Boundary terms in a cluster bound for the spinless model with two repulsions on the trimerized chain at n = 1/2

Spinless fermions move on an infinite one-dimensional lattice with sites A, B and C in each cell. Each cell's bonds, with the far end's cell offset in brackets, are of four types:
  α (in trimers): A–B, B–C, with t = 1, V = 2
  β (between trimers): C–A(1), with t = 0.8, V = 1.6
  γ (farther pairs): A–C, with t = 0, V = 0.5
  δ (farther pairs): B–A(1), C–B(1), with t = 0, V = 0.5
Each site has four bonds.

  H = Σ_bonds [−t T_ij + V q_i q_j],

with T_ij = c†_i c_j + h.c. and q_i = n_i − ½. There are n = 1/2 fermions per site, or 3/2 per cell, and e is the ground-state energy per site.

Take the cluster A0 B0 C0 A1 B1 C1 A2, with sites numbered 1 to 7 in that order. Sites are named by position, so B1 is site B of cell 1. Which equalities between the means of equivalent operators raise its lower bound on e most, starting from equal weights?

Bounds are rounded outwards (lower ones down, upper ones up). Gaps and percentages come from the printed numbers.

Averaging a ground state over the lattice's symmetries keeps its energy and gives equivalent terms equal means. The equivalent sites are A ~ C. So if a cluster operator h has the same total coefficient, for each type of term, as one cell of H, then 3e = ⟨h⟩, which is at least the lowest level λ of h over all sectors of particle number. Particle–hole symmetry makes a chemical potential unnecessary. A cluster's means refer to the lowest state of h, or to a mixture if there are several. The cluster has the bonds α 12 23 45 56, β 34 67, γ 13 46, δ 24 35 57. Equal weights give
  h = −0.5(T_12 + T_23 + T_45 + T_56) − 0.4(T_34 + T_67) + (q_1 q_2 + q_2 q_3 + q_4 q_5 + q_5 q_6) + 0.8(q_3 q_4 + q_6 q_7) + 0.25(q_1 q_3 + q_4 q_6) + (1/3)(q_2 q_4 + q_3 q_5 + q_5 q_7),
and e ≥ −0.8541. The largest sector has 35 states. Some of the means that should agree are (uncertified)
  T_12 0.804, T_23 0.532, T_45 0.710, T_56 0.512;
  q_1 q_2 −0.187, q_2 q_3 −0.108, q_4 q_5 −0.152, q_5 q_6 −0.098;
  T_34 0.557, T_67 0.812;
  q_3 q_4 −0.107, q_6 q_7 −0.185;
  q_1 q_3 0.047, q_4 q_6 0.024;
  q_2 q_4 0.013, q_3 q_5 0.027, q_5 q_7 0.037.

Upper bounds come from trial states. Uncorrelated sites, filled at random, have energy 0. A Hartree–Fock state in a doubled cell (densities that differ by up to 0.32 on equivalent sites) gives e ≤ −0.7918. Matrix-product states of bond dimension 16 and 40 give e ≤ −0.8074 and −0.8075. A gap is the distance from a lower bound to −0.8075, relative to the energy 0.8075 gained over the uncorrelated sites.

If operators F and G are equivalent in the lattice, a multiple of F − G may be added to h, and the best one forces ⟨F⟩ = ⟨G⟩. For the five types of operator whose means disagree most, among simple ones on up to three orbitals, imposing just the most violated relation gives
  T_12 − T_56, with mean 0.292: e ≥ −0.8413;
  T_67 − T_34, with mean 0.255: e ≥ −0.8498;
  T_36 − T_47, with mean 0.127: e ≥ −0.8529;
  q_5 q_6 − q_1 q_2, with mean 0.089: e ≥ −0.8431;
  q_3 q_4 − q_6 q_7, with mean 0.078: e ≥ −0.8499.
Each step below makes such trials and keeps the best, reoptimizing all coefficients. An arrow is a translation, and ~ another symmetry.
step | F | G | their sites | ⟨F⟩, ⟨G⟩ before | both after | lower bound | its rise as a share of the starting gap
1 | T_12 | T_56 | A0 B0 ~ B1 C1 | 0.804, 0.512 | 0.644 | −0.8413 | 27%
2 | T_36 | T_47 | C0 C1 ~ A1 A2 | −0.150, −0.393 | −0.246 | −0.8363 | 11%
3 | q_4 q_5 | q_1 q_2 | A1 B1 → A0 B0 | −0.120, −0.166 | −0.143 | −0.8345 | 3.9%
4 | T_67 | T_34 | C1 A2 → C0 A1 | 0.677, 0.551 | 0.600 | −0.8314 | 6.7%
5 | q_5 T_46 | q_2 T_13 | B1 A1 C1 → B0 A0 C0 | −0.159, −0.184 | −0.169 | −0.8304 | 2.1%
6 | q_3 q_4 | q_6 q_7 | C0 A1 → C1 A2 | −0.120, −0.132 | −0.126 | −0.8301 | 0.6%
7 | q_4 T_35 | q_6 T_57 | A1 C0 B1 ~ C1 B1 A2 | −0.148, −0.159 | −0.153 | −0.8296 | 1.1%
8 | T_12 | T_23 | A0 B0 ~ B0 C0 | 0.657, 0.646 | 0.653 | −0.8295 | 0.2%
9 | q_2 T_46 | q_5 T_13 | B0 A1 C1 ~ B1 A0 C0 | −0.027, −0.032 | −0.030 | −0.8295 | 0%

At step 3 the largest mismatch, 0.080 between T_36 and T_14, would have gained 0.0006, against 0.0018 for the one kept. Steps 2, 5, 7 and 9 bring in operators that h did not contain. Rounded to three decimals, the final certificate adds to h
  0.046(T_12 − T_56) + 0.002(T_36 − T_47) + 0.681(q_4 q_5 − q_1 q_2) + 0.147(T_67 − T_34) + 0.219(q_5 T_46 − q_2 T_13) + 0.388(q_3 q_4 − q_6 q_7) + 0.171(q_4 T_35 − q_6 T_57) + 0.086(T_12 − T_23) + 0.052(q_2 T_46 − q_5 T_13).
With 0, 1, 2, … fermions the lowest levels are about 1.77, −0.77, −2.14, −2.488, −2.488, −2.14, −0.77, 1.77. The proved minimum gives e ≥ −2.4883/3 ≥ −0.8295.

Optimizing the weights of H's terms imposes 11 relations and gives −0.8294. Whole families add to that:
family | more relations | lower bound | share of that gap closed
+ q_k T_ij | 17 | −0.8293 | 0.5%
+ the families on up to two orbitals together | 5 | −0.8294 | 0%
+ the families on up to three orbitals together | 22 | −0.8293 | 0.5%
The single family's largest mismatch at the optimized weights is q_6 T_15 −0.077 against q_1 T_26 −0.078.
The families q_i q_j and T_ij, with five relations in all, gain next to nothing alone and have no row. The last row took 0.2 s from a warm start, and the nine chosen relations reach 99.2% of its gain over their starting point.

The gap 0.0218 of the best bound splits among the terms of H by the difference of their uncertified means:
term | coefficient per site | mean in the bound | in the best trial state | part of the gap
T_ij on α bonds | −2/3 | 0.6528 | 0.6426 | 0.0068
q_i q_j on α bonds | 4/3 | −0.1384 | −0.1372 | 0.0016
T_ij on β bonds | −4/15 | 0.6004 | 0.5638 | 0.0098
q_i q_j on β bonds | 8/15 | −0.1230 | −0.1144 | 0.0046
q_i q_j on γ bonds | 1/6 | 0.0368 | 0.0365 | −0.0001
q_i q_j on δ bonds | 1/3 | 0.0299 | 0.0269 | −0.0010
These approximate parts add up to 0.0217.

Result: −0.8293 ≤ e ≤ −0.8075, a gap of 2.7%. The lower bound comes from adding the family q_k T_ij, by a separate certificate that is not shown. The best mean-field energy found, −0.7918, is too high by 0.0157 to 0.0375.